Choosing moments to bound the energy of a seven-site cluster with nine bonds in the Hubbard model

The seven sites have one orbital each, and the nine bonds are 1–2–3–4–5–6, 1–3, 1–5, 1–7 and 3–7. The Hamiltonian is H = −t Σ hᵢⱼ + Σ εᵢnᵢ + U Σ nᵢ↑nᵢ↓, where hᵢⱼ = Σσ (c†ᵢσ cⱼσ + h.c.) hops along a bond. Here t = 1 and U = 8, so energies are in units of t. The site energy εᵢ is −2 on site 6, and 0 elsewhere.

E₀ is the lowest energy of this finite lattice model with nine electrons. Which of 10 families of constraints raise a lower bound on it most cheaply?

Bounds are rounded outwards (lower ones down, upper ones up), and in the table of candidates, shares between 1.5% and 2% are rounded down. Unless stated otherwise, gaps and percentages come from the printed numbers.

The one-electron levels are −3.016, −2.305, −0.598, 0, 0.136, 1.716 and 2.067, so nine free electrons leave an open shell, with one in the orbital at 0.136, at a total of −11.70. With the interaction, the best determinant found, with Sᶻ = 3/2, gives E₀ ≤ 8.404, and a Lanczos vector of spin 1/2 over 735 determinants gives E₀ ≤ 7.846. Their difference, 0.558, serves as the correlation energy.

A ground state chosen with total Sᶻ = ½ makes the matrix ⟨A†B⟩ positive semidefinite for A, B in any list of operators, and has ⟨A†(Σnᵢ − 9)⟩ = ⟨A†(Sᶻ − ½)⟩ = 0, so the least ⟨H⟩ under these conditions is a lower bound. The first list has 1, cᵢσ, nᵢ, nᵢ↑nᵢ↓, cᵢ↑cᵢ↓, the spins Sᵢ and their adjoints. Averaging over the symmetry (2↔7) leaves 223 unknown moments, and the bound is 4.341. No state has the optimal moments found. They make site 3 empty, single and double with probabilities p₀ = 0.000, p₁ = 1.000 and p₂ = 0.000, for which Cauchy–Schwarz limits √(⟨h₁₃⟩² + ⟨h₂₃⟩² + ⟨h₃₄⟩² + ⟨h₃₇⟩²) to √(8p₁)(√p₀ + √p₂) = 0.00, yet they have √(0.514² + 0.892² + 0.993² + 0.892²) = 1.69.

At site 5 the equations of motion are
  [c₅↑, H] = −c₁↑ − c₄↑ − c₆↑ + 8n₅↓c₅↑,
  [n₅↓c₅↑, H] = 8n₅↓c₅↑ − (n₅↓c₁↑ − S⁻₅c₁↓ + c†₁↓c₅↑c₅↓) − (n₅↓c₄↑ − S⁻₅c₄↓ + c†₄↓c₅↑c₅↓) − (n₅↓c₆↑ − S⁻₅c₆↓ + c†₆↓c₅↑c₅↓).
They suggest some of these 10 candidates, each taken together with adjoints, spin-rotated images and i ↔ j:
- Hubbard operators: nᵢ↓cᵢ↑ on the 7 sites
- spin-flip hops: c†ᵢ↑cⱼ↓ on the 9 bonds
- triplet pairs: cᵢ↑cⱼ↑ on the 9 bonds
- spin-dressed electrons: Sᶻᵢcⱼ↑ + S⁻ᵢcⱼ↓ on the 9 bonds
- pair-dressed holes: c†ⱼ↓cᵢ↑cᵢ↓ on the 9 bonds
- spin-3/2 operators: S⁺ᵢcⱼ↓ on the 9 bonds
- distant pairs: cᵢσ cₖσ′ on the 9 pairs i, k two bonds apart
- two-site density matrices: ρ ⪰ 0 on the 9 bonds
- three-site density matrices: ρ ⪰ 0 on the 14 connected triples
- stationarity conditions: ⟨[H, A†B]⟩ = 0, true of any eigenstate, for A and B of the form cᵢ↑ or nᵢ↓cᵢ↑

Each round tries every candidate left. The table gives the share of the remaining gap that it closes, and in brackets the moments that it adds. Of those that close at least 2% and a third of the round's largest share, the best per added moment is kept. A row ends when its family is kept. We stop after six rounds. Figures for sets whose bounds aren't printed use unrounded values.

candidate | round 1 | round 2 | round 3 | round 4 | round 5 | round 6
Hubbard operators | 67% (94) | 55% (52)
spin-flip hops | 1.9% (302) | 9% (274) | 0.5% (274) | 1% (226) | 1% (176) | 1% (109)
triplet pairs | 0.5% (116) | 6% (102) | <0.1% (102) | 0% (102) | 0.3% (55) | 0.2% (42)
spin-dressed electrons | <0.1% (357) | 15% (315) | 52% (429)
pair-dressed holes | 35% (290) | 14% (262) | 8% (382) | 13% (597)
spin-3/2 operators | 0.1% (515) | 3% (480) | 4% (594) | 12% (583) | 10% (722) | 8% (553)
distant pairs | 1% (209) | 6% (209) | 2% (183) | 1% (183) | 1% (143) | 0% (143)
two-site density matrices | 39% (42)
three-site density matrices | 74% (1759) | 58% (1717) | 44% (1677) | 26% (1408) | 25% (1140)
stationarity conditions | 0% (122) | 1.8% (108) | 10% (88) | 2% (88) | 4% (64) | 7% (42)

round | added | moments | largest block | seconds for the kept set | E₀ ≥ | gap/correlation energy
1 | two-site density matrices | 265 | 17 | 0.1 | 5.723 | 380%
2 | Hubbard operators | 317 | 17 | 0.1 | 6.891 | 171%
3 | spin-dressed electrons | 746 | 26 | 0.5 | 7.383 | 83%
4 | pair-dressed holes | 1343 | 40 | 1.7 | 7.444 | 72%
5 | three-site density matrices | 2483 | 40 | 9.0 | 7.545 | 54%
6 | stationarity conditions | 2525 | 40 | 12 | 7.566 | 50%

The spin-dressed electrons work together with the two-site density matrices: they raise the bound by under 0.001 in round 1, but by 0.326 in round 2. Once the two-site density matrices are in, the gain from pair-dressed holes falls from 1.242 to 0.289. Leaving one family out of the final set multiplies its gap by 1.00 (two-site density matrices), 1.90 (Hubbard operators), 1.57 (spin-dressed electrons), 1.15 (pair-dressed holes), 1.38 (three-site density matrices) and 1.08 (stationarity conditions).

Here are some uncertified moments of the optima found, beside the symmetry-averaged trial state's. Some spin correlations are left out.

moment | round 1 | round 2 | round 6 | trial state
⟨n₁⟩ | 1.139 | 1.234 | 1.235 | 1.264
⟨n₂⟩ | 1.135 | 1.153 | 1.165 | 1.227
⟨n₃⟩ | 1.169 | 1.238 | 1.231 | 1.208
⟨n₄⟩ | 1.380 | 1.240 | 1.187 | 1.170
⟨n₅⟩ | 1.231 | 1.197 | 1.200 | 1.181
⟨n₁↑n₁↓⟩ | 0.167 | 0.254 | 0.260 | 0.290
⟨n₂↑n₂↓⟩ | 0.144 | 0.168 | 0.175 | 0.235
⟨n₃↑n₃↓⟩ | 0.193 | 0.257 | 0.261 | 0.243
⟨n₄↑n₄↓⟩ | 0.397 | 0.260 | 0.206 | 0.189
⟨n₅↑n₅↓⟩ | 0.252 | 0.218 | 0.227 | 0.209
⟨h₁₂⟩ | 0.810 | 0.695 | 0.601 | 0.686
⟨h₁₃⟩ | 0.654 | 0.338 | 0.429 | 0.550
⟨h₁₅⟩ | 0.888 | 0.776 | 0.675 | 0.391
⟨h₂₃⟩ | 0.782 | 0.692 | 0.601 | 0.556
⟨h₃₄⟩ | 1.000 | 0.885 | 0.805 | 0.740
⟨S₁·S₂⟩ | – | – | −0.063 | −0.111
⟨S₁·S₃⟩ | – | – | 0.031 | 0.027
⟨S₁·S₅⟩ | – | – | −0.160 | 0.030
⟨S₂·S₃⟩ | – | – | −0.063 | −0.073

The mean occupations per one-electron orbital, each rounded on its own, are:

level | round 1 | round 2 | round 6 | trial state
−3.016 | 1.977 | 1.984 | 1.921 | 1.888
−2.305 | 1.969 | 1.984 | 1.944 | 1.927
−0.598 | 1.960 | 1.650 | 1.649 | 1.535
0.000 | 1.497 | 1.300 | 1.261 | 1.602
0.136 | 1.401 | 1.352 | 1.322 | 1.116
1.716 | 0.165 | 0.388 | 0.524 | 0.500
2.067 | 0.032 | 0.342 | 0.379 | 0.432

With the multipliers checked in interval arithmetic, the families kept give 7.566 ≤ E₀ ≤ 7.846. For other values of U, here is the bracket with the first list and Hubbard operators, and the share of it that one more family closes. Families that would need 1800 moments or more in the original model are left out.

U | −8 | −2 | 1 | 2 | 4 | 16
E₀ ≤ | −39.917 | −18.094 | −8.759 | −6.006 | −1.025 | 24.341
E₀ ≥ | −41.101 | −18.419 | −8.881 | −6.409 | −1.845 | 23.020
spin-flip hops | 1% | 0% | 0% | 0% | 0% | 0%
triplet pairs | 0% | 0% | 0% | 0% | 0% | 0%
spin-dressed electrons | 15% | 28% | 60% | 52% | 54% | 64%
pair-dressed holes | 28% | 38% | 30% | 15% | 11% | 6%
spin-3/2 operators | 8% | 4% | 16% | 7% | 3% | 1%
distant pairs | 0% | 0% | 0% | 0% | <0.1% | 0.1%
two-site density matrices | 21% | 12% | 7% | 4% | 10% | 30%
stationarity conditions | 3% | 2% | 3% | 3% | 5% | 7%